Jaynes–Cummings–Hubbard model on the hexagonal diamond lattice at filling 1

Each site of the infinite hexagonal diamond lattice (puckered honeycomb layers, joined by axial bonds) holds any number of photons a, and one two-level atom with lowering operator σ, so that n = a†a + σ†σ counts excitations. A site has 3 layer bonds and 1 axial bond.
H = −Σ_layer K_ij − ½ Σ_axial K_ij + Σ u_i, with K_ij = a_i†a_j + h.c. and u = −10(a†σ + σ†a).
Bound e, the lowest energy per site at mean density ⟨n⟩ = 1.

Bounds and percentage ranges are rounded outwards (lower ends down, upper ends up). Gaps and other percentages come from the printed numbers.

Anderson's bound writes H as a sum of overlapping cluster Hamiltonians h, each at least its lowest level. A chemical potential handles the density: replacing u by v = u + 8.3n shifts e by 8.3. Each h conserves N = Σ n, so small N can be diagonalized (levels at or near the minimum are rounded down, to certified floors). For the tail of large N, h is bounded by a sum of one-site floors, since ±K_ij ≤ n_i + n_j, and a tangent to the lower polariton, −10√n, gives u ≥ −15/2 − (10/3)n.
A layer bond has h = −K₁₂ + (2/7)(v₁ + v₂). On |σ, σ⟩, |a, σ⟩, |a, a⟩, |aσ, 0⟩, |a², 0⟩ (symmetrized) it is [166/35, −(20/7)√2, 0, 0, 0; −(20/7)√2, 166/35, −(20/7)√2, −1, 0; 0, −(20/7)√2, 166/35, 0, −2; 0, −1, 0, 166/35, −(20/7)√2; 0, 0, −2, −(20/7)√2, 166/35]. For N = 0…6 the lowest levels are 0, −1.029, −1.6464, −1.633, −1.383, −0.99, −0.499. For whole n the floor is (44/105)n − 15/7 ≥ 0.41n − 15/7 on each end, so h ≥ 0.41N − 30/7, which is at least −1.4158 from N = 7 on.
An axial bond has 1/2 times the h of a layer bond.
So e ≥ −8.3 + 3/2 × (−1.6464) + 1/2 × (−0.8232) ≥ −11.182.

Trial states bound e from above. The best Gutzwiller product of one-site states that was found has probabilities P(0), P(1), … ≈ 0.197, 0.625, 0.159, 0.018, 0.001, <0.001, … with |⟨a⟩| = 0.74 and |⟨σ⟩| = 0.42. From its unrounded amplitudes, on-site energy −8.768 and hopping −1.93 give e ≤ −10.698. Products of clusters of 2 sites, holding 1/3 of the layer bonds, give −10.711. Those of 3 sites, holding 4/9 of the layer bonds, give −10.716.

In the table, a cluster's bonds first have equal weights within a class, each with its share of its ends. Then each u, n and bond gets its own weight. The chemical potential is optimized for every entry. Sectors up to the listed N (lower for a row's smaller clusters) are certified one by one, on symmetric states, which hold the lowest level by Perron–Frobenius. A star is all the bonds at one site. An asterisk means that the tail's floor is reached, so a higher N could do better. Gaps from the reweighted bounds to −10.716 are relative to T = 1.92, the size of the hopping energy in the cluster product.
clusters | sites | N ≤ | states in the largest sector | e ≥ (equal) | e ≥ (reweighted) | gap | seconds
bonds | 2, 2 | 18 | 37 | −11.182 | −11.182 | 24% | 0.2
pairs of adjacent bonds of one class + axial bonds | 3, 2 | 11 | 254 | −11.042 | −11.032 | 16% | 0.6
stars | 5 | 27 | 132418 | −10.988* | −10.877* | 8.4% | 80

For the stars, leaving the weights of n or of u unoptimized gives −10.882 or −10.883. With all weights free, also making equivalent sites agree on every P(n) up to n = 4 gives −10.874. Thus −10.874 ≤ e ≤ −10.716, and the Gutzwiller bound is too high by 0.93% to 9.2% of T.

With the hopping scaled by s, using reweighted pairs of adjacent bonds of one class + axial bonds:
s | e ≥ | Gutzwiller e ≤
1/4 | −10.061 (limited by the tail) | −10.000
1/2 | −10.261 | −10.008
3/4 | −10.596 | −10.265
5/4 | −11.538 | −11.214
3/2 | −12.090 | −11.780
2 | −13.286 | −13.006
As e is concave in s, the true hopping energy at s = 1 is at least (−13.286 + 10.716)/1 = −2.57 and at most (−10.716 + 10.261)/0.5 = −0.91.